Temple's bound for BeLiH₄¹⁰⁺ as a piece of the triangular lattice

Nuclei 1–6, of charges 1, 1, 1, 3, 4, 1, are fixed in the xy plane at (0,1), (2,1), (3,0), (3,2), (5,2) and (7,2), with x in units of 0.4 and y in units of 0.4√3. An electron in ℝ³, at distances r₁, …, r₆ from them, has H = −½Δ − 1/r₁ − 1/r₂ − 1/r₃ − 3/r₄ − 4/r₅ − 1/r₆ in atomic units. We enclose its ground energy E from a trial function's mean ⟨H⟩ and variance σ².

Bounds are rounded outwards (lower ones down, upper ones up), and gaps come from the printed numbers. Each basis's ⟨H⟩ and Eckart's numerator are rounded up, and ρ and Eckart's denominator down.

The point group is Cs, and no two sites are equivalent. The distances, which the sums use unrounded, are
site | to 1 | to 2 | to 3 | to 4 | to 5 | to 6 | others' charge/distance, summed | ⟨H⟩ in its 1s orbital
1 | 0 | 0.8 | 1.39 | 1.39 | 2.12 | 2.88 | 6.37 | −5.90
2 | 0.8 | 0 | 0.8 | 0.8 | 1.39 | 2.12 | 9.61 | −7.39
3 | 1.39 | 0.8 | 0 | 1.39 | 1.6 | 2.12 | 7.11 | −6.44
4 | 1.39 | 0.8 | 1.39 | 0 | 0.8 | 1.6 | 8.32 | −12.6
5 | 2.12 | 1.39 | 1.6 | 0.8 | 0 | 0.8 | 6.82 | −14.8
6 | 2.88 | 2.12 | 2.12 | 1.6 | 0.8 | 0 | 8.17 | −6.60

The ground state has no node, so the group leaves it unchanged, and all trial functions below are invariant too. If ρ is at most the next level of that symmetry, then ⟨(H−E)(H−ρ)⟩ ≥ 0, so E ≥ ⟨H⟩ − σ²/(ρ − ⟨H⟩) once ⟨H⟩ < ρ. Birman–Schwinger with N Sturmian shells on each of the 6 sites and a bounded tail certifies these floors under the first three such levels:
N | lowest | second | third | time
2 | −20.3 | −16.3 | −10.7 | 30 ms
4 | −16.4 | −12.7 | −8.54 | 40 ms
6 | −15.6 | −12.0 | −8.33 | 0.1 s
8 | −15.4 | −11.8 | −8.29 | 0.5 s
10 | −15.27 | −11.70 | −8.278 | 2.4 s
So take ρ = −11.7.

As a first trial function u, add up
e^(−1.5r₄²) + 3e^(−12r₄²);
3e^(−1.5r₅²) + 10e^(−12r₅²).
With T = −½Δ and V = T − H, normalized u has ⟨T⟩ = 5.29, ⟨V⟩ = 19.67, ‖Tu‖² = 105.9, 2⟨Tu,Vu⟩ = 368.4 and ⟨V²⟩ = 532.6. So ⟨H⟩ is in [−14.38, −14.37] and σ² = ‖Hu‖² − ⟨H⟩² ≈ 105.9 − 368.4 + 532.6 − 206.7, from unrounded integrals, is at most 63.4, which gives E ≥ −14.38 − 63.4/2.67 ≥ −38.2.

Now give each site Gaussians with exponents 0.3×2.5ʲ, j = 0–31 for s, 1–10 for p, 1–6 for d and 2–4 for f, and keep their combinations of that symmetry; the interval integrals take 16 s. Temple uses the Ritz vector, and Lehmann's bound is Temple's maximized over the basis, which grows in j or in angular momentum, whichever gives the smaller σ². The split is the percentage of σ² within 0.03 of a site, from 0.03 to 0.3, and beyond 0.3 (uncertified).
basis | size | ⟨H⟩ | σ² ≤ | split | Temple | Lehmann | its gap/(−E)
s, j≤3 | 24 | −14.26 | 56.5 | 34/55/11 | −36.4 | −30.9 | 110%
s, j≤6 | 42 | −15.05 | 47.4 | 83/15/2 | −29.2 | −23.7 | 57%
s, j≤10 | 66 | −15.07 | 10.8 | 88/4/8 | −18.3 | −17.6 | 17%
s, j≤15 | 96 | −15.078 | 2.20 | 45/17/38 | −15.73 | −15.68 | 4.0%
sp, j≤15 | 216 | −15.157 | 1.11 | 88/3/9 | −15.48 | −15.43 | 1.8%
sp, j≤20 | 246 | −15.1570 | 0.237 | 44/15/41 | −15.226 | −15.221 | 0.42%
spd, j≤20 | 354 | −15.1603 | 0.107 | 92/3/5 | −15.192 | −15.190 | 0.20%
spd, j≤25 | 384 | −15.16030 | 0.0184 | 56/15/29 | −15.1657 | −15.1651 | 0.032%
spd, j≤31 | 420 | −15.16030 | 0.00902 | 10/31/59 | −15.1630 | −15.1624 | 0.014%
spdf, j≤31 | 492 | −15.160383 | 0.00274 | 32/28/40 | −15.16118 | −15.16096 | 0.0038%
In the last row Temple's bound is 0.00274/3.46 ≈ 0.00079 under ⟨H⟩, and beats the Sturmian floor −15.27.

Raising the top exponent from 2.7×10⁷ to 2.7×10⁹ divides σ² by 5.8 and lifts Temple's bound by 0.026, while the unrounded ⟨H⟩ moves by less than 10⁻⁹. A missing cusp costs variance in proportion to (charge × ψ)² at the site. The best ψ has |ψ| = 0.0060 at {1}, |ψ| = 0.095 at {2}, |ψ| = 0.016 at {3}, |ψ| = 1.3 at {4}, |ψ| = 4.1 at {5} and |ψ| = 0.16 at {6}, which, counting every site, predicts shares of <1%, <1%, <1%, 5%, 95% and <1%; within 0.03 of the sites, the row spd, j≤20 has <1%, <1%, <1%, 5%, 95% and <1%. In the row s, j≤6, Lehmann's vector cuts Temple's error, measured from −15.160383, 1.6-fold although only 79% of it is the wanted state; 17% is the last row's second Ritz state, at −11.6.

Leaving out some of the 492 functions moves the two unrounded bounds as follows:
left out | ⟨H⟩ rises by | Lehmann falls by
j>10 | 0.00012 | 1.8
exponents up to 0.75 | 5.1×10⁻⁵ | 0.00018
p | 0.0083 | 0.056
d | 0.0025 | 0.025
f | 7.5×10⁻⁵ | 0.0014
those on {1} | 2.0×10⁻⁶ | 2.3×10⁻⁵
those on {2} | 0.00011 | 0.0013
those on {3} | 4.0×10⁻⁶ | 7.3×10⁻⁵
those on {4} | 0.077 | 0.042
those on {5} | 1.1 | 0.60
those on {6} | 0.00032 | 0.0052

The second level's floor from N = 2, −16.3, is under E itself and can't serve as ρ. With ρ = −12.7 from N = 4, Temple's last gap would be 0.0011 in place of 0.00079. Lehmann's method with two levels under ρ = −8.28 gives E ≥ −15.16068. Its floor for the second level of this symmetry, with the second Ritz value, puts that level in [−11.61831, −11.61806], which is [3.54207, 3.54262] above E. By Eckart's inequality, at most (⟨H⟩ − E)/(ρ − E) ≤ 0.00030/3.46 ≤ 8.7×10⁻⁵ of the last Ritz vector's squared norm lies outside the true state. Altogether −15.16068 ≤ E ≤ −15.160383.